Density-matrix bounds for isofulminic acid (HONC) as N–O–H bends, (6e, 5o)

The model geometry is planar Cs, with these bond lengths in Å: N–O 1.31; C–N 1.17; O–H 0.94. Angles: O–N–C 180°, H–O–N 110°. From there the angle N–O–H is set to θ = 90°, 105°, 120°, 135°, 150°, 165° and 180°, the two arms turning rigidly in the molecular plane. At each point H is the Coulomb Hamiltonian of 6 electrons in the 5 natural orbitals of a ¹A′ CASSCF/def2-SVP solution, with 8 inner orbitals (7 a′, 1 a″) kept full. This finite model is defined by its integrals in double precision, and its lower bounds say nothing about the continuum.

Orbitals at 105° (Cs labels; main atomic weights):
1 (a′): on C; C 2s 65%, C 2p 32%
2 (a′): in-plane π(C–N); N 2p 66%, C 2p 32%
3 (a″): π(C–N); N 2p 62%, C 2p 35%
4 (a″): π*(C–N); C 2p 63%, N 2p 32%
5 (a′): in-plane π*(C–N); C 2p 66%, N 2p 31%

E(θ) is H's lowest singlet eigenvalue, in millihartree (mEh) from −167.496 hartree. The correlation energy will mean its depth below the restricted Hartree–Fock solution of H that is reached from Φ, the closed-shell determinant of these orbitals with most weight in that state. How do the lower bounds hold up along this path, and do MP2 or coupled cluster fall below them?

Energy bounds are rounded outwards (lower ones down, upper ones up), and MP2, CCSD and CCSD(T) energies towards E. The bounds' gaps, and the percentages that follow, come from the printed numbers.

⟨H⟩ is linear in the one- and two-electron density matrices (the moments), so its minimum under conditions that every state obeys is a lower bound, here certified in interval arithmetic. The minimizing moments are called the optimum. With annihilators a, occupations n = a†a and their total N, ⟨B†B⟩ ≥ 0 for any linear combination B of monomials aa (D), a†a† (Q) or a†a (G). For aaa (T1) or a†aa (T2), the three-electron terms cancel in ⟨B†B + BB†⟩ ≥ 0. The moments are spin-invariant, and obey the sum rules ⟨X(N − 6)⟩ = ⟨XS_z⟩ = 0 for X = 1 or a†a.

Full CI gives the trial state Ψ (¹A′), which is numerically exact, so the gaps below are the lower bounds' own slack.
θ | natural occupations | weight of Φ | correlation energy | E ≤
90° | 1.99 1.95 1.95 0.06 0.06 | 0.94 | 79.3 | −67.689
105° | 1.99 1.95 1.95 0.06 0.06 | 0.94 | 79.4 | −79.684
120° | 1.99 1.95 1.95 0.06 0.06 | 0.94 | 79.6 | −73.459
135° | 1.99 1.95 1.95 0.06 0.06 | 0.94 | 80.0 | −54.421
150° | 1.99 1.95 1.95 0.06 0.06 | 0.94 | 80.4 | −29.486
165° | 1.99 1.95 1.95 0.06 0.06 | 0.94 | 80.7 | −7.731
180° | 1.99 1.95 1.95 0.06 0.06 | 0.94 | 80.8 | 1.079

Lower bounds, with each gap as a share of the correlation energy:
θ | DQ | DQG | DQG+T1 | DQG+T1+T2
90° | −256.0 (237%) | −71.42 (4.7%) | −69.89 (2.8%) | −68.326 (0.80%)
105° | −268.2 (237%) | −83.44 (4.7%) | −81.89 (2.8%) | −80.324 (0.81%)
120° | −262.5 (237%) | −77.25 (4.8%) | −75.68 (2.8%) | −74.103 (0.81%)
135° | −244.6 (238%) | −58.25 (4.8%) | −56.66 (2.8%) | −55.071 (0.81%)
150° | −221.1 (238%) | −33.34 (4.8%) | −31.74 (2.8%) | −30.145 (0.82%)
165° | −200.6 (239%) | −11.58 (4.8%) | −10.01 (2.8%) | −8.399 (0.83%)
180° | −192.3 (239%) | −2.76 (4.8%) | −1.20 (2.8%) | 0.406 (0.83%)
mean seconds | 0.02 | 0.04 | 0.07 | 0.2

Next is the DQG optimum, uncertified. An eigenvalue is the least value of a condition's mean square over B with coefficients of norm 1 (– if above −10⁻⁵).
θ | DQG gap | largest difference from Ψ's occupations | T1 eigenvalue | T2 eigenvalue | gap closed by T1
90° | 3.731 | 0.0078 | −0.0068 | −0.0095 | 41%
105° | 3.756 | 0.0078 | −0.0068 | −0.0098 | 41%
120° | 3.791 | 0.0079 | −0.0069 | −0.010 | 41%
135° | 3.829 | 0.0080 | −0.0069 | −0.010 | 42%
150° | 3.854 | 0.0080 | −0.0070 | −0.010 | 42%
165° | 3.849 | 0.0080 | −0.0071 | −0.010 | 41%
180° | 3.839 | 0.0080 | −0.0069 | −0.0097 | 41%

At 105°, Ψ has the leading weights |22200⟩ 0.943, |21111⟩ 0.021, |22020⟩ 0.014 (digits are occupations of that point's natural orbitals, in order). The DQG optimum violates T1, for example on orbitals 1 [on C], 3 [π(C–N)] and 4 [π*(C–N)]. Take B₁ = a₄↑a₁↓a₁↑ and B₂ = a₄↑a₃↓a₃↑ (braces are anticommutators).
rounded mean of | Ψ | DQG
{B₁†, B₁} = n₁↑n₁↓n₄↑ + (1−n₁↑)(1−n₁↓)(1−n₄↑) = 1 − n₁↑ − n₁↓ − n₄↑ + n₁↑n₁↓ + n₁↑n₄↑ + n₁↓n₄↑ | 0.0296 | 0.0266
{B₂†, B₂} = n₃↑n₃↓n₄↑ + (1−n₃↑)(1−n₃↓)(1−n₄↑) | 0.0036 | 0.0012
{B₁†, B₂} = [n₄↑ + (1−n₄↑)]a†₁↑a†₁↓a₃↓a₃↑ = a†₁↑a†₁↓a₃↓a₃↑ | 0.0073 | 0.0088
In the last column the cross term's size exceeds the Cauchy–Schwarz limit √(0.0266×0.0012) = 0.0056. For B = B₁ − 3B₂, ⟨B†B + BB†⟩ = 0.0266 + 9×0.0012 − 6×0.0088 = −0.0154, against 0.0182 in Ψ. Alone, this 2×2 block gives E ≥ −83.39, closing 1.3% of the gap.

That optimum also violates T2, for example on orbitals 2 [in-plane π(C–N)], 3 [π(C–N)], 4 [π*(C–N)] and 5 [in-plane π*(C–N)]. Take B₁ = a†₂↓a₃↓a₃↑ and B₂ = a†₅↓a₄↑a₃↓.
rounded mean of | Ψ | DQG
{B₁†, B₁} = (1−n₂↓)n₃↑n₃↓ + n₂↓(1−n₃↑)(1−n₃↓) = n₂↓ − n₂↓n₃↑ − n₂↓n₃↓ + n₃↑n₃↓ | 0.0283 | 0.0337
{B₂†, B₂} = n₃↓n₄↑(1−n₅↓) + (1−n₃↓)(1−n₄↑)n₅↓ | 0.0105 | 0.0039
{B₁†, B₂} = −[n₃↓ + (1−n₃↓)]a†₃↑a†₅↓a₄↑a₂↓ = −a†₃↑a†₅↓a₄↑a₂↓ | −0.0138 | −0.0150
In the last column the cross term's size exceeds the Cauchy–Schwarz limit √(0.0337×0.0039) = 0.0115. For B = B₁ + 2B₂, ⟨B†B + BB†⟩ = 0.0337 + 4×0.0039 − 4×0.0150 = −0.0107, against 0.0151 in Ψ. Alone, this 2×2 block gives E ≥ −83.40, closing 1.1% of the gap.

At 150°, where the DQG gap is largest in mEh, Ψ has the leading weights |22200⟩ 0.942, |21111⟩ 0.021, |22020⟩ 0.014. The DQG optimum violates T2, for example on orbitals 2 [in-plane π(C–N)], 3 [π(C–N)], 4 [π*(C–N)] and 5 [in-plane π*(C–N)]. Take B₁ = a†₂↓a₃↓a₃↑ and B₂ = a†₅↓a₄↑a₃↓.
rounded mean of | Ψ | DQG
{B₁†, B₁} = (1−n₂↓)n₃↑n₃↓ + n₂↓(1−n₃↑)(1−n₃↓) = n₂↓ − n₂↓n₃↑ − n₂↓n₃↓ + n₃↑n₃↓ | 0.0290 | 0.0343
{B₂†, B₂} = n₃↓n₄↑(1−n₅↓) + (1−n₃↓)(1−n₄↑)n₅↓ | 0.0105 | 0.0041
{B₁†, B₂} = −[n₃↓ + (1−n₃↓)]a†₃↑a†₅↓a₄↑a₂↓ = −a†₃↑a†₅↓a₄↑a₂↓ | −0.0140 | −0.0152
In the last column the cross term's size exceeds the Cauchy–Schwarz limit √(0.0343×0.0041) = 0.0119. For B = B₁ + 2B₂, ⟨B†B + BB†⟩ = 0.0343 + 4×0.0041 − 4×0.0152 = −0.0101, against 0.0150 in Ψ. Alone, this 2×2 block gives E ≥ −33.29, closing 1.3% of the gap.

That optimum also violates T1, for example on orbitals 1 [on C], 3 [π(C–N)] and 4 [π*(C–N)]. Take B₁ = a₄↑a₁↓a₁↑ and B₂ = a₄↑a₃↓a₃↑.
rounded mean of | Ψ | DQG
{B₁†, B₁} = n₁↑n₁↓n₄↑ + (1−n₁↑)(1−n₁↓)(1−n₄↑) = 1 − n₁↑ − n₁↓ − n₄↑ + n₁↑n₁↓ + n₁↑n₄↑ + n₁↓n₄↑ | 0.0295 | 0.0265
{B₂†, B₂} = n₃↑n₃↓n₄↑ + (1−n₃↑)(1−n₃↓)(1−n₄↑) | 0.0037 | 0.0013
{B₁†, B₂} = [n₄↑ + (1−n₄↑)]a†₁↑a†₁↓a₃↓a₃↑ = a†₁↑a†₁↓a₃↓a₃↑ | 0.0074 | 0.0088
In the last column the cross term's size exceeds the Cauchy–Schwarz limit √(0.0265×0.0013) = 0.0059. For B = B₁ − 3B₂, ⟨B†B + BB†⟩ = 0.0265 + 9×0.0013 − 6×0.0088 = −0.0146, against 0.0184 in Ψ. Alone, this 2×2 block gives E ≥ −33.30, closing 1.0% of the gap.

At 180°, Ψ has the leading weights |22200⟩ 0.942, |21111⟩ 0.021, |20220⟩ 0.014. The DQG optimum violates T1, for example on orbitals 1 [on C], 2 [π(C–N)] and 4 [π*(C–N)]. Take B₁ = a₄↑a₁↓a₁↑ and B₂ = a₄↑a₂↓a₂↑.
rounded mean of | Ψ | DQG
{B₁†, B₁} = n₁↑n₁↓n₄↑ + (1−n₁↑)(1−n₁↓)(1−n₄↑) = 1 − n₁↑ − n₁↓ − n₄↑ + n₁↑n₁↓ + n₁↑n₄↑ + n₁↓n₄↑ | 0.0294 | 0.0263
{B₂†, B₂} = n₂↑n₂↓n₄↑ + (1−n₂↑)(1−n₂↓)(1−n₄↑) | 0.0038 | 0.0014
{B₁†, B₂} = [n₄↑ + (1−n₄↑)]a†₁↑a†₁↓a₂↓a₂↑ = a†₁↑a†₁↓a₂↓a₂↑ | 0.0075 | 0.0089
In the last column the cross term's size exceeds the Cauchy–Schwarz limit √(0.0263×0.0014) = 0.0061. For B = B₁ − 3B₂, ⟨B†B + BB†⟩ = 0.0263 + 9×0.0014 − 6×0.0089 = −0.0145, against 0.0186 in Ψ. Alone, this 2×2 block gives E ≥ −2.72, closing 1.0% of the gap.

MP2, CCSD (iterated from the CISD amplitudes) and CCSD(T) are floating-point values for the same H, on the restricted Hartree–Fock solution that Φ relaxes to.
θ | HOMO–LUMO gap (hartree) | MP2 | CCSD | CCSD(T)
90° | 0.83 | −54.2 | −65.70 | −67.03
105° | 0.83 | −66.1 | −77.70 | −79.03
120° | 0.83 | −59.9 | −71.4 | −72.80
135° | 0.83 | −40.8 | −52.4 | −53.76
150° | 0.83 | −15.9 | −27.50 | −28.81
165° | 0.83 | 5.8 | −5.7 | −7.05
180° | 0.84 | 14.6 | 3.1 | 1.77
All the values shown lie above the upper bounds, and so above E.

One point's lower bound and another's upper bound enclose E(180°) − E(105°), which the trial energies put at 80.763.
conditions | at least | at most | width over that
DQG | −2.76 − (−79.684) = 76.924 | 1.079 − (−83.44) = 84.519 | 9.4%
DQG+T1 | −1.20 − (−79.684) = 78.484 | 1.079 − (−81.89) = 82.969 | 5.6%
DQG+T1+T2 | 0.406 − (−79.684) = 80.09 | 1.079 − (−80.324) = 81.403 | 1.6%
DQG proves that 105° is the lowest of these points in this orbital space, whereas DQ cannot rule out 90°, 120°, 135°, 150°, 165° or 180°.